Two protons and three neutrons in the 0f7/2 shell with a schematic force: bounds on the lowest I = 21/2, T = 1/2 level

Two protons and three neutrons occupy one j = 7/2 orbit, a finite basis of 16 states. In MeV,
H = −3 n₀ + n₂ + 3 n₄ − 3 n₅ − 2 n₆ − 2 n₇,
where n_J counts the pairs of angular momentum J = 0, …, 7 (isospin 1 for even J, 0 for odd). Bound E, the lowest of the three levels with total spin I = 21/2 and isospin T = 1/2.

Bounds are rounded outwards (lower ones down, upper ones up), and the certificate's collected terms down. Gaps and percentages come from the printed numbers.

⟨H⟩ depends only on the mean n_J ≥ 0, so minimizing it under any conditions that every state obeys bounds E from below. There are 5·4/2 = 10 pairs, so E ≥ 10·(−3) = −30. Written as a sum over pairs, T² fixes Y = n₀ + n₂ + n₄ + n₆ at T(T + 1)/2 + 3·5·3/8 = 6. Likewise I² fixes X = 2 n₁ + 6 n₂ + 12 n₃ + 20 n₄ + 30 n₅ + 42 n₆ + 56 n₇ at I(I + 1) + 5·3·j(j + 1) = 483/4 + 945/4 = 357. These sum rules give −24.36, at n₀ = 5/14, n₅ = 4 and n₆ = 79/14.

The square of the rank-k multipole operator (k = 2, …, 7) can't be negative. Recoupled into pairs, it is G_k = 5 + 2 Σ R_k(J) n_J ≥ 0, with R_k(J) = −8(−1)^J{7/2 7/2 J; 7/2 7/2 k} (a 6j symbol). The isovector one (k ≥ 1) is G′_k = 15 + 2 (Σ_(J even) − 3 Σ_(J odd)) R_k(J) n_J ≥ 0. The SO(5) quasi-spin Casimir gives n₀ = [(5 − v)(17 − v)/4 + t(t + 1) − 3/4]/8 at seniority v and reduced isospin t. State counting allows (v, t) = (5, 1/2), so n₀ = 0.

Of these 14 inequalities the minimum violates three. Each step imposes the violated one that raises the bound most. Bounds come from the unrounded minima.
1. G₃ = 5 − (462 n₀ + 286 n₁ + 22 n₂ − 186 n₃ − 202 n₄ + 6 n₅ + 238 n₆ − 98 n₇)/231 is −1.63 there. Imposing G₃ ≥ 0 gives E ≥ −20.63, at n₂ ≈ 0.00595, n₄ ≈ 0.672, n₅ = 4 and n₆ ≈ 5.32. In its place, n₀ ≤ 0 would give −22.75 and G₂ (which was −2.2) would give −24.13.
2. G₂ = 5 + (210 n₀ + 170 n₁ + 98 n₂ + 10 n₃ − 70 n₄ − 110 n₅ − 70 n₆ + 98 n₇)/105 is −3.18 there. Imposing G₂ ≥ 0 gives E ≥ −20.23, at n₀ ≈ 0.00408, n₂ ≈ 0.992, n₅ ≈ 3.20, n₆ ≈ 5.00 and n₇ ≈ 0.804.
3. Imposing n₀ ≤ 0 gives E ≥ −20.21, at n₁ ≈ 0.00391, n₂ ≈ 0.993, n₅ ≈ 3.19, n₆ ≈ 5.01 and n₇ ≈ 0.803.
Now all 14 hold. For a certificate, subtract the conditions with rounded multipliers, collect terms, and give all 10 pairs the lowest coefficient:
H ≥ H − 0.314 G₃ − 0.897 G₂ − 4.57 (−n₀) − 1.4 (Y − 6) + 0.0353 (X − 357)
≥ −10.2571 − 0.9960 n₀ − 0.9930 n₁ − 0.9955 n₂ + 0.0853 n₃ + 2.6294 n₄ − 0.9932 n₅ − 0.9959 n₆ − 0.9937 n₇
≥ −10.2571 − 10·0.9960 ≥ −20.22. The unrounded certificate, which isn't printed, proves the stronger −20.21.
Leaving out one group at a time, the linear program falls to −20.90 without the odd-rank G_k, to −20.63 without the even-rank G_k and to −20.23 without seniority, and can spare the G′_k.

Trial states in this sector bound E from above. One of greatest G₂, with n_J ≈ 0, 0.48, 0.92, 0.21, 1.30, 0.84, 3.78, 2.46, gives E ≤ −10.19. The best I = 21/2, T = 1/2 vector in 9 determinants (7 ms), with n_J ≈ 0, 0.04, 0.58, 0.60, 1.00, 1.84, 4.42, 1.53, gives E ≤ −13.82. The best vector's excess of 6.40 MeV over −20.22 comes from the certificate's terms (multiplier times value in the unrounded state), led by 3.6254·1.00 for n₄ (57%), 0.897·1.54 for G₂ (22%), 0.314·2.30 for G₃ (11%) and 1.0813·0.601 for n₃ (10%).

For O of the form a†a†a† (T1) or a†a†a (T2), the three-body terms of O†O + OO† ≥ 0 cancel, which leaves 37 matrix conditions on the n_J, of size ≤ 8. Step 3 violates eleven, above all T2 at rank 1/2 and isospin 1/2. That one implies −63 n₀ − 93 n₁ + 12 n₂ + 196 n₃ + 116 n₄ − 21 n₅ − 50 n₆ + 52 n₇ ≥ 0, where step 3 has −264, and this cut alone gives −18.45. With all 37, a minimum (uncertified) has n_J ≈ 0.00, 0.00, 0.51, 0.65, 0.85, 2.05, 4.64, 1.30.
conditions | E ≥ | gap | time
sum rules | −24.36 | 141% | <1 ms
linear program | −20.21 | 86% | <1 ms
+ T1 | −20.21 | 86% | 10 ms
+ T2 | −14.98 | 16% | 30 ms
Gaps to the upper bound are shares of the 7.46 MeV of binding below −6.36, the mean energy of all T = 1/2 states. So −14.98 ≤ E ≤ −13.82 MeV, with the lower bound from the T2 row, whose own certificate isn't printed.

For 5 nucleons and I = 21/2, each isospin has its own value of Y, and so its own two lower bounds and upper bound:
T | levels | linear program | + T1, T2 | E ≤
1/2 | 3 | −20.21 | −14.98 | −13.82
3/2 | 1 | −14.84 | −10.69 | −6.61
This proves that T = 1/2 lies lowest, by at least 3.13 MeV.